Limits on short-range order in an alloy on the oblique lattice

The infinite oblique lattice consists of the integer points (x, y), with metric R² = 3x² + 2xy + 4y². A fraction θ of the sites hold solute atoms (n = 1), and the rest host atoms (n = 0). Each symmetry class of pairs has a mean P = ⟨nᵢnⱼ⟩ and a Warren–Cowley parameter α = (P − θ²)/(θ − θ²).

class | R² | example | pairs per site
1 | 3 | (0,0) to (1,0) | 1
2 | 4 | (0,0) to (0,1) | 1
3 | 5 | (1,0) to (0,1) | 1
5′ | 12 | (0,0) to (2,0), a site at its midpoint | 1

Bound α₅′ from both sides, over all arrangements with (θ, α₁, α₂, α₃) = (1/4, −0.3, −0.1, 0.1), (1/2, −0.3, −0.9, 0.25) or (1/3, −0.5, −0.1, −0.5).

An inequality that holds in every state of a small cluster can be averaged over all the cluster's symmetry images. That makes it a linear constraint on the moments (θ, P₁, P₂, P₃, P₅′) in any configuration, periodic or not. Below, a, b, c, … are the values on a cluster's sites, in order, and brackets give the classes of their pairs. Coexisting domains of periodic structures attain any weighted mean of their moments.

For (1/4, −0.3, −0.1, 0.1), P = (1 + 3α)/16.
Trivially P₁ ≥ 0, so α₁ ≥ −1/3. Let I be solute atoms only where 2x + y ≡ 0 mod 4 (4-site cell), with moments (1/4, 0, 0, 0, 1/4). Pure I attains it.
On the pair a (0,0), b (1,0) [in class 1], L₁ = ⟨b(1−a)⟩ = θ − P₁ ≥ 0.
P₁ = θ − L₁ ≤ 1/4, so α₁ ≤ 1. Let II be the pure host, with moments (0, 0, 0, 0, 0). Let III be the pure solute, with moments (1, 1, 1, 1, 1). The mixture (3/4) II + (1/4) III attains it.

Now fix α₁ = −0.3, so that P₁ = 1/160.
Trivially P₂ ≥ 0, so α₂ ≥ −1/3. Let IV be solute atoms only where 2x + y ≡ 0, 2 mod 5 (5-site cell), with moments (2/5, 1/5, 0, 0, 0). Let V be solute atoms only where x + y ≡ 0 mod 2 (2-site cell), with moments (1/2, 0, 0, 1/2, 1/2). The mixture (79/160) II + (1/32) IV + (19/40) V attains it.
On (0,0), (0,1) [in class 2], L₂ = ⟨b(1−a)⟩ = θ − P₂ ≥ 0.
P₂ = θ − L₂ ≤ 1/4, so α₂ ≤ 1. Let VI be solute atoms only where x ≡ 0 mod 2 (2-site cell), with moments (1/2, 0, 1/2, 0, 1/2). The mixture (81/160) II + (39/80) VI + (1/160) III attains it.

Now fix α₂ = −0.1, so that P₁ = 1/160 and P₂ = 7/160.
Trivially P₃ ≥ 0, so α₃ ≥ −1/3. Let VII be solute atoms only where x − y ≡ 0 mod 3 (3-site cell), with moments (1/3, 0, 0, 0, 0). The mixture (3/10) II + (93/160) VII + (1/32) IV + (7/80) VI attains it.
On the triangle a (0,0), b (1,0), c (0,1) [ab in class 1; ac in 2; bc in 3], the integer N = a+b−c has ⟨N⟩ = θ and ⟨N²⟩ = 3θ + 2P₁ − 2P₂ − 2P₃, so N(N−1) ≥ 0 gives L₃ = θ + P₁ − P₂ − P₃ ≥ 0.
P₃ = θ + P₁ − P₂ − L₃ ≤ 17/80, so α₃ ≤ 4/5. The mixture (81/160) II + (33/80) V + (3/40) VI + (1/160) III attains it.

Now fix α₃ = 0.1, so that P₁ = 1/160, P₂ = 7/160 and P₃ = 13/160.
Trivially P₅′ ≥ 0, so α₅′ ≥ −1/3. Let VIII be solute atoms only where x + y ≡ 0 mod 3 (3-site cell), with moments (1/3, 0, 0, 1/3, 0). Let IX be solute atoms only where x ≡ 0 mod 3 (3-site cell), with moments (1/3, 0, 1/3, 0, 0). Let X be solute atoms only where x + y ≡ 0, 1 mod 4 (4-site cell), with moments (1/2, 1/4, 1/4, 1/2, 0). The mixture (21/80) II + (63/160) VII + (33/160) VIII + (9/80) IX + (1/40) X attains it.
On (0,0), (2,0) [in class 5′], L₄ = ⟨b(1−a)⟩ = θ − P₅′ ≥ 0.
P₅′ = θ − L₄ ≤ 1/4, so α₅′ ≤ 1. Let XI be solute atoms only where y ≡ 0 mod 2 (2-site cell), with moments (1/2, 1/2, 0, 0, 1/2). The mixture (21/80) II + (19/40) I + (13/80) V + (7/80) VI + (1/80) XI attains it. These bounds on α₅′ span 100% of a lone pair's range, −1/3 to 1.

For (1/2, −0.3, −0.9, 0.25), P = (1 + α)/4, so P₁ = 7/40, P₂ = 1/40 and P₃ = 5/16.
On (0,0), (1,0), (2,0) [ab, bc in 1; ac in 5′], (a+b+c−1)(a+b+c−2) ≥ 0 gives L₅ = 1 − 3θ + 2P₁ + P₅′ ≥ 0.
P₅′ = 3θ + L₅ − 1 − 2P₁ ≥ 3/20, so α₅′ ≥ −2/5. Let XII be solute atoms only where x + 2y ≡ 0, 1 mod 4 (4-site cell), with moments (1/2, 1/4, 0, 1/4, 0). Let XIII be solute atoms only where x − y ≡ 0, 1 mod 4 (4-site cell), with moments (1/2, 1/4, 1/4, 0, 0). The mixture (3/10) V + (3/5) XII + (3/40) XIII + (1/40) X attains it.
P₅′ = θ − L₄ ≤ 1/2, so α₅′ ≤ 1. The mixture (1/160) II + (49/80) V + (3/80) VI + (27/80) XI + (1/160) III attains it. These bounds on α₅′ span 70% of a lone pair's range, −1 to 1.

For (1/3, −0.5, −0.1, −0.5), P = (1 + 2α)/9, so P₁ = 0, P₂ = 4/45 and P₃ = 0.
Trivially P₅′ ≥ 0, so α₅′ ≥ −1/2. The mixture (11/15) VII + (4/15) IX attains it.
On a (0,0), b (1,0), c (2,0), d (0,1), e (1,1), add these lines, whose means follow the arrows:
  −(b + d + e) → −3θ
  ab + de → 2P₁
  ad + be → 2P₂
  bd + ce → 2P₃
  −ac → −P₅′
Over 2⁵ states the least sum is −1, so L₆ = 1 − 3θ + 2P₁ + 2P₂ + 2P₃ − P₅′ ≥ 0.
P₅′ = 1 − 3θ + 2P₁ + 2P₂ + 2P₃ − L₆ ≤ 8/45, so α₅′ ≤ 3/10. The mixture (16/45) I + (7/15) VII + (8/45) VI attains it. These bounds on α₅′ span 53% of a lone pair's range, −1/2 to 1.

The searches whose results were kept took 0.03 s, with candidate clusters and inequalities already listed.